14 repelling beads joined by 13 springs into a star with arms of 2, 2, 2, 2, 2 and 3 springs

Classical beads a to n move in three dimensions. Each of the springs ab, bc, cd, cf, ch, cj, cl, de, fg, hi, jk, lm, mn has the energy r²/2, and each of the 91 pairs of beads adds 1/r³, r being their distance. Springs can cross. Enclose the lowest energy E₀.

Bounds are rounded outwards (lower ones down, upper ones up), the best c down, and energies in other dimensions up. Unless stated otherwise, gaps come from the printed bounds, and shares of the gap are rounded so that they add up.

For any w > 0, 1/r³ ≥ m(w) − wr²/2 with m = (5/2)(w/3)^(3/5), and equality at w = 3/r⁵. Giving each pair a weight w leaves Σ m(w) plus a quadratic form in the positions, with the matrix Ω = L − L(w), where L is the springs' graph Laplacian and L(w) that of the weights. So Ω ⪰ 0 proves E₀ ≥ Σ m(w).

Equal weights. The degrees are 1, 2, 6, 2, 1, 2, 1, 2, 1, 2, 1, 2, 2, 1, and det(λ − L) = λ(λ − 2)(λ² − 3λ + 1)⁴(λ⁴ − 12λ³ + 40λ² − 40λ + 7). Its lowest nonzero root, 0.2204, must cover the eigenvalue 14w of L(w), so w = 0.01574 (rounded down) and E₀ ≥ 9.74.

Paths. There are 13, 22, 31, 20, 5 pairs at graph distances D = 1, 2, 3, 4, 5. Try w = c/D⁵. By Cauchy–Schwarz a pair's r² is at most D times the sum of r² along a shortest path, so it loads each spring there by c/D⁴, shared equally among such paths. The loads, divided by c, are
cl: 1 + 6/16 + 11/81 + 10/256 + 5/625 = 1.5579
bc cd cf ch cj: 1 + 6/16 + 10/81 + 6/256 + 1/625 = 1.5235
lm: 1 + 2/16 + 6/81 + 10/256 + 5/625 = 1.2461
ab de fg hi jk: 1 + 1/16 + 5/81 + 5/256 + 1/625 = 1.1454
mn: 1 + 1/16 + 1/81 + 5/256 + 5/625 = 1.1024
Loads up to 1 keep Ω ⪰ 0, so c ≈ 0.6419. The unrounded c gives m ≈ 0.9912, 0.1239, 0.0367, 0.0155, 0.0079 and E₀ ≥ 17.09. Testing Ω directly allows c = 0.7624, for 18.95.

Free weights. E is convex in the Gram matrix of the beads, so its minimum in 13 dimensions is easy to find, and its unrounded distances give the best w, here rounded down.
pairs | D | r | w | m | r in 3D
ab de fg hi jk | 1 | 1.289 | 0.842 | 1.1664 | 1.29
bc cd cf ch cj | 1 | 1.441 | 0.482 | 0.8346 | 1.46
cl | 1 | 1.453 | 0.463 | 0.8147 | 1.47
lm | 1 | 1.316 | 0.758 | 1.0951 | 1.32
mn | 1 | 1.272 | 0.9 | 1.2140 | 1.27
ac ce cg ci ck | 2 | 2.730 | 0.0197 | 0.1226 | 2.75
bd bf bh bj df dh dj fh fj hj | 2 | 2.229 | 0.0545 | 0.2257 | 2.06–2.92
bl dl fl hl jl | 2 | 2.249 | 0.0521 | 0.2197 | 2.08–2.93
cm | 2 | 2.769 | 0.0184 | 0.1176 | 2.79
ln | 2 | 2.589 | 0.0258 | 0.1441 | 2.59
ad af ah aj be bg bi bk dg di dk ef eh ej fi fk gh gj hk ij | 3 | 3.326 | 0.00737 | 0.0679 | 3.10–4.21
al el gl il kl | 3 | 3.355 | 0.00706 | 0.0662 | 3.14–4.23
bm dm fm hm jm | 3 | 3.377 | 0.00682 | 0.0649 | 3.16–4.25
cn | 3 | 4.042 | 0.00278 | 0.0379 | 4.07
ae ag ai ak eg ei ek gi gk ik | 4 | 4.218 | 0.00224 | 0.0333 | 3.86–5.50
am em gm im km | 4 | 4.283 | 0.00208 | 0.0318 | 3.95–5.55
bn dn fn hn jn | 4 | 4.564 | 0.00151 | 0.0262 | 4.33–5.53
an en gn in kn | 5 | 5.337 | 0.000692 | 0.0164 | 4.94–6.82
Ω has the diagonal 0.09, 0.368, 3.007, 0.368, 0.09, 0.368, 0.09, 0.368, 0.09, 0.368, 0.09, 0.457, 0.279, 0.06, and exact elimination finds only the positive pivots 0.09, 0.09, 0.429, 0.257, 0.001, 0.243, 0.0008, 0.221, 0.0008, 0.182, 0.0007, 0.06, 0.003. So E₀ ≥ 20.11. Weights of 14 digits (0.03 s) give 20.12, and with the best of 150 descents in 3D,
20.12 ≤ E₀ ≤ 20.45.

Relative to the upper bound, the gap is 52% with equal weights, 16% with paths, 7.3% with the best c and 1.6% with free weights. The relaxed optimum spans 5 dimensions (numerically), with Σx² = 27.2, 11.4, 11.4, 11.4, 11.4 along its principal axes. The trial has Σx² = 35.1, 19.4, 19.4. Of the gap, from unrounded values, under 0.1% is the quadratic form Ω, and the tangents lose over 99.9%, led by the rows of bd (41.0%), bl (19.4%) and ad (18.7%). The best energies found in 1D (52.00) and in 2D (21.78) obey the same bound.